Moment hierarchy for the mixed-field Ising antiferromagnet on a five-coordinated trigonal net, J = (1, 0.3, 0.3), g = 2, h = 1.2

Spins 1/2 with Pauli matrices X, Y, Z sit on an infinite five-coordinated trigonal net. Its 3D cell has six sites (A1 to A6), and A4(1,0,1) is A4 shifted by (1,0,1) cells. Each cell's 15 bonds form three symmetry classes:
class 1, J₁ = 1: A1–A4(1,0,1), A2–A6(1,1,−1), A3–A5(0,1,1) (making dimers)
class 2, J₂ = 0.3: A1–A1(0,0,1), A2–A2(0,0,1), A3–A3(0,0,1), A4–A4(0,0,1), A5–A5(0,0,1), A6–A6(0,0,1) (making chains)
class 3, J₃ = 0.3: A1–A2, A1–A5, A2–A3, A3–A4, A4–A6, A5–A6 (making hexagons)
H = Σ J ZᵢZⱼ − h Σ Xᵢ − g Σ Zᵢ counts each bond once, with g = 2 and h = 1.2. Bound the ground-state energy per site, e.

Bounds and proved ranges are rounded outwards (lower ends down, upper ends up). Gaps and percentages come from the printed numbers.

Let z₁, z₂, z₃ be the means of ⟨ZZ⟩ over each class, x that of ⟨X⟩ over the sites and m that of ⟨Z⟩ over the sites. Then e = 0.5 z₁ + 0.3 z₂ + 0.3 z₃ − 1.2 x − 2m. Squares give a first bound. Products are symmetrized, so that anticommuting strings cancel, and a string outside H is bounded by ±1.
Call A1 site 0 and A4(1,0,1), A1(0,0,1), A1(0,0,−1), A2, A5 sites 1 to 5, with T₁ = Z₀Z₁, T₂ = Z₀Z₂+Z₀Z₃, T₃ = Z₀Z₄+Z₀Z₅, T₄ = X₀ and T₅ = Z₀. For V = −1.41 − 0.42 T₁ − 0.12 T₂ − 0.12 T₃ + 0.98 T₄ + T₅,
  0 ≤ V² = 1.9881 + 1.1844 T₁ + 0.3384 T₂ + 0.3384 T₃ − 2.7636 T₄ − 2.82 T₅ + 0.1764 T₁² + 0.1008 T₁T₂ + 0.1008 T₁T₃ − 0.8232 T₁T₄ − 0.84 T₁T₅ + 0.0144 T₂² + 0.0288 T₂T₃ − 0.2352 T₂T₄ − 0.24 T₂T₅ + 0.0144 T₃² − 0.2352 T₃T₄ − 0.24 T₃T₅ + 0.9604 T₄² + 1.96 T₄T₅ + T₅².
On average T₁ = z₁, T₂ = 2z₂, T₃ = 2z₃, T₄ = x, T₅ = m, T₁² = 1, T₁T₂ ≤ 2, T₁T₃ ≤ 2, T₁T₄ = 0, T₁T₅ = m, T₂² ≤ 4, T₂T₃ ≤ 4, T₂T₄ = 0, T₂T₅ = 2m, T₃² ≤ 4, T₃T₄ = 0, T₃T₅ = 2m, T₄² = 1, T₄T₅ = 0 and T₅² = 1, so 1.1844 z₁ + 0.6768 z₂ + 0.6768 z₃ − 2.7636 x − 4.62 m ≥ −4.7585.
Multiplying by 0.4329 gives e ≥ −2.05996 + R, with the remainder R = −0.01273 z₁ + 0.00702 z₂ + 0.00702 z₃ − 0.00364 x − 0.000002 m (rounded away from zero). Since z₁ ≤ 1, z₂ ≥ −1, z₃ ≥ −1, x ≤ 1 and m ≤ 1, R ≥ −0.03042. So e ≥ −2.0904.

Any state bounds e from above. These repeat a unit along the given cell vectors, perhaps with commuting or disjoint gates on top, so that interval arithmetic can evaluate them on the infinite lattice.
optimized unit | repeated by | e ≤
six unentangled spins | (1,0,0) (0,1,0) (0,0,1) | −1.7694
six spins with 15 commuting gates exp(−iθSᶻSᶻ), one a bond, in local axes | (1,0,0) (0,1,0) (0,0,1) | −1.8195
one 16-site and one 8-site cluster | (1,1,1) (0,1,−1) (0,0,4) | −1.8139
one 12-site cluster joined by three 4-site gates | (1,0,0) (0,1,0) (0,0,2) | −1.8206

The matrix ⟨P†Q⟩ over any list of operators is positive semidefinite in every state. A ground state averaged over symmetries keeps its energy, so entries can be equated under translations and 12 point operations, and many vanish or coincide by spin symmetries and time reversal. Optimizing over the remaining entries, or moments, is a semidefinite program, whose dual certificate is verified in interval arithmetic. The list is centred on A1, with 1 included, and reach is the sum of an operator's sites' distances from the centre, in bonds. For example, with A1, A4(1,0,1), A1(0,0,1), A2 as sites 0 to 3, the matrix's real part includes
P \ Q | Z₀ | Z₁ | Z₂ | Z₃ | iY₀
Z₀ | 1 | z₁ | z₂ | z₃ | x
Z₁ | z₁ | 1 | ⟨Z₁Z₂⟩ | ⟨Z₁Z₃⟩ | 0
Z₂ | z₂ | ⟨Z₁Z₂⟩ | 1 | ⟨Z₂Z₃⟩ | 0
Z₃ | z₃ | ⟨Z₁Z₃⟩ | ⟨Z₂Z₃⟩ | 1 | 0
iY₀ | x | 0 | 0 | 0 | 1

rung | operators added (how many) | moments | e ≥ | relative gap to −1.8206 | uncertified z₁, z₂, z₃, x, m | seconds
1 | X, Y, Z to reach 1 (18); H's own bond strings to reach 1 (5) | 65 | −1.8524 | 1.7% | −0.03, 0.02, 0.02, 0.80, 0.44 | <0.1
2 | X, Y, Z to reach 2 (60); H's own bond strings to reach 3 (25) | 478 | −1.8341 | 0.74% | 0.03, 0.10, 0.10, 0.81, 0.47 | 0.3
3 | other Pauli strings on bonds to reach 1 (40) | 1052 | −1.8276 | 0.38% | 0.07, 0.14, 0.15, 0.82, 0.48 | 1
4 | X, Y, Z to reach 3 (153); H's own bond strings to reach 5 (75) | 3298 | −1.8257 | 0.28% | 0.08, 0.16, 0.17, 0.82, 0.49 | 13

Starting from rung 3's −1.8276, each group of operators is either dropped or extended by one shell, and the extensions' gains were used to choose rung 4:
operators | e ≥ if dropped | next reach (how many) | moments | e ≥ if extended
X, Y, Z | −1.8384 | 3 (153) | 2342 | −1.8258
H's own bond strings | −1.8280 | 5 (75) | 1898 | −1.8269
other Pauli strings on bonds | −1.8341 | not run | – | –
Dropping X, Y, Z costs most, 0.0108 or 154% of that rung's gap. Of the extensions that were run, that of X, Y, Z gains most, 0.0018 or 26% of that rung's gap.

Rung 4 raises the −2.0904 worked out above to −1.8257, with a separate certificate that isn't printed. So −1.8257 ≤ e ≤ −1.8206, which is 0.0512 to 0.0563 below the unentangled state's −1.7694. Minimizing and maximizing a mean under rung 3 and e ≤ −1.8206 bounds it too.
symmetry-averaged mean | rung 4, uncertified | best trial state | proved range
z₁ | 0.081 | 0.104 | −0.060 to 0.184
z₂ | 0.162 | 0.194 | 0.015 to 0.252
z₃ | 0.166 | 0.201 | not run
x | 0.822 | 0.828 | not run
m | 0.489 | 0.499 | 0.416 to 0.547
ZZ on A1–A4(1,0,0) (2 steps) | 0.285 | not run | 0.186 to 0.398
ZZ on A1–A2(0,0,1) (2 steps) | 0.266 | not run | 0.175 to 0.373
ZZ on A1–A4(1,0,−1) (3 steps) | 0.226 | not run | 0.009 to 0.368
ZZ on A1–A2(0,0,2) (3 steps) | 0.230 | not run | not run
ZZ on A1–A3(1,0,−1) (4 steps) | 0.249 | not run | not run

At other values of h, rung 3 and a state with commuting gates, its repeating unit and angles chosen afresh for each row, give these bounds, beside some of the rung's uncertified means:
h | e ≥ | e ≤ | relative gap | x | ZZ on A1–A4(1,0,0)
0.45 | −1.2755 | −1.2433 | 2.6% | 0.60 | 0.52
0.7 | −1.4404 | −1.4172 | 1.6% | 0.71 | 0.41
0.95 | −1.6275 | −1.6148 | 0.79% | 0.78 | 0.34
1.45 | −2.0356 | −2.0300 | 0.28% | 0.84 | 0.26
1.7 | −2.2492 | −2.2451 | 0.18% | 0.86 | 0.23
2.2 | −2.6887 | −2.6863 | 0.089% | 0.89 | 0.19